How much frustration a ferromagnet on the line graph of the NbO net survives, J = (−1, J₂)

Spins 1/2 sit on the infinite line graph of the NbO net (a site on each of its bonds, with two sites joined if those bonds meet). Its 3D cell has six sites (A1 to A6), and A4(−1,−1,−1) is A4 shifted by (−1,−1,−1) cells. Each cell's 18 bonds form two symmetry classes:
class 1, J₁ = −1: A1–A2, A1–A3, A1–A4, A1–A5, A2–A4(−1,−1,−1), A2–A5(0,−1,0), A2–A6(−1,−1,0), A3–A4(−1,0,0), A3–A5(0,0,1), A3–A6(−1,−1,0), A4–A6, A5–A6 (making a connected net)
class 2, J₂ > 0: A1–A6, A1–A6(−1,−1,0), A2–A3, A2–A3(0,−1,−1), A4–A5, A4–A5(1,0,1) (making chains)
H = Σ J Sᵢ·Sⱼ counts each bond once, with ħ = 1. Bound J₂*, the largest J₂ at which the fully polarized state is a ground state.

Bounds are rounded outwards (lower ones down, upper ones up), and a tiny safety margin can shift even round values. Gaps and percentages come from the printed bounds.

Let p₁, p₂ average the singlet projector Π = 1/4 − S·S by class. A cell's energy exceeds the polarized state's by 12p₁ − 6J₂p₂. Three spins obey aΠ₁₂ + bΠ₂₃ ≥ Π₁₃/(1/a + 1/b) for a, b > 0, like conductances in series. The path A1–A5–A6 spans a class-2 bond. Sharing each ferromagnetic coupling among that path's symmetry copies gives 1 to each of its two class-1 bonds. So J₂* ≥ 1/(2 × 1) = 1/2.

To test magnons of long wavelength, tilt the spins by small angles proportional to u = 0, 0, 0, 0, 0, 0 on A1, A2, A3, A4, A5, A6, growing by 0, 0 and 1 per cell along the axes. A bond's Π is then proportional to (Δu)², and by class Σ(Δu)² is 2 × 1² = 2 and 2 × 1² = 2. So J₂* ≤ 2/2 = 1.

Each of these optimized states lies below the polarized one for J₂ over its entry, by interval arithmetic.
state | J₂* ≤
two magnons over 3000 nearby relative positions, with Bloch phases (0°, 0°, 0°) per cell | 0.789
three magnons over 9000 nearby relative positions, with Bloch phases (180°, 180°, 180°) per cell | 0.752
four magnons over 12000 nearby relative positions, with Bloch phases (0°, 0°, 0°) per cell | 0.752

Spread the coefficients of 12p₁ − 6J₂p₂ over a cluster to make an operator W, perhaps with added terms whose weights cancel over equivalent places. If W ≥ 0, then summing its symmetry copies shows that no state lies below the polarized one, so J₂* ≥ J₂. Here are six of 43 clusters tried with tuned weights, each the best trade-off of bound and simplicity in its size range, except IV, picked as a weaker contrast:
I, a triangle: A1, A5, A6
II, A1 with its six neighbours: A1, A6, A6(−1,−1,0), A2, A3, A4, A5
III, a class-1 bond with its eight neighbours: A1, A2, A3, A6(−1,−1,0), A6, A3(0,−1,−1), A4, A5, A5(0,−1,0), A4(−1,−1,−1)
IV, a tetrahedron with eight of its twelve neighbours: A1, A4, A5, A6, A2, A3, A2(0,1,0), A3(1,0,0), A3(0,0,−1), A2(1,1,0), A3(1,1,0), A2(1,1,1)
V, a triangle with its ten neighbours: A1, A5, A6, A4, A4(−1,0,−1), A2(0,1,0), A3(0,0,−1), A1(1,1,0), A6(−1,−1,0), A2, A3, A2(1,1,0), A3(1,1,0)
VI, a triangle with its ten neighbours and two further sites: A1, A5, A6, A4, A4(−1,0,−1), A2(0,1,0), A3(0,0,−1), A1(1,1,0), A6(−1,−1,0), A2, A3, A2(1,1,0), A3(1,1,0), A5(1,1,0), A5(−1,−1,0)
The table has the best J₂ at which a search by Newton's method certified each, to 0.001, with the number of free weights in brackets.
cluster | sites | equal weights | tuned weights | added pair terms | added four-site terms | gap relative to 0.752 | seconds
I | 3 | 0.499 | none free | none free | not run | 34% | <0.1
II | 7 | 0.564 | 0.574 (2) | none free | none free | 24% | 0.1
III | 10 | 0.553 | 0.586 (6) | 0.588 (9) | 0.598 (51) | 20% | 3
IV | 12 | 0.499 | 0.499 (2) | none free | not run | 34% | 0.5
V | 13 | 0.551 | 0.596 (10) | 0.597 (18) | not run | 21% | 11
VI | 15 | 0.505 | 0.596 (11) | 0.598 (24) | not run | 20% | 100

At J₂ = 0.59, number the sites of V from 1 to 13 and share out these weights evenly:
Π, class 1, total 12: 3 over 1–2, 2–3; 2.7 over 1–4, 3–4; 3.2 over 1–10, 1–11, 3–12, 3–13; 1.2 over 2–6, 2–7; 0.3 over 5–6, 5–7; 1.6 over 8–12, 8–13, 9–10, 9–11
Π, class 2, total −3.54: −1 over 1–3; −1 over 1–9, 3–8; −0.7 over 2–4; −0.2 over 2–5; −0.2 over 6–7; −0.44 over 10–11, 12–13
Interval Cholesky factorization proves W ≥ 0.0076 outside the polarized multiplet, where it vanishes, so J₂* ≥ 0.59. The table's 0.596 comes from a separate certificate at that J₂, with the weights tuned to seven decimals.

The best lower bound is the table's entry for III with added four-site terms, whose certificate isn't printed. So 0.598 ≤ J₂* ≤ 0.752. Cluster III closes 39% of the distance from 0.5 to 0.752. The softest single magnon found would put the threshold at 1.000, which the state of three magnons proves too high by at least 0.248.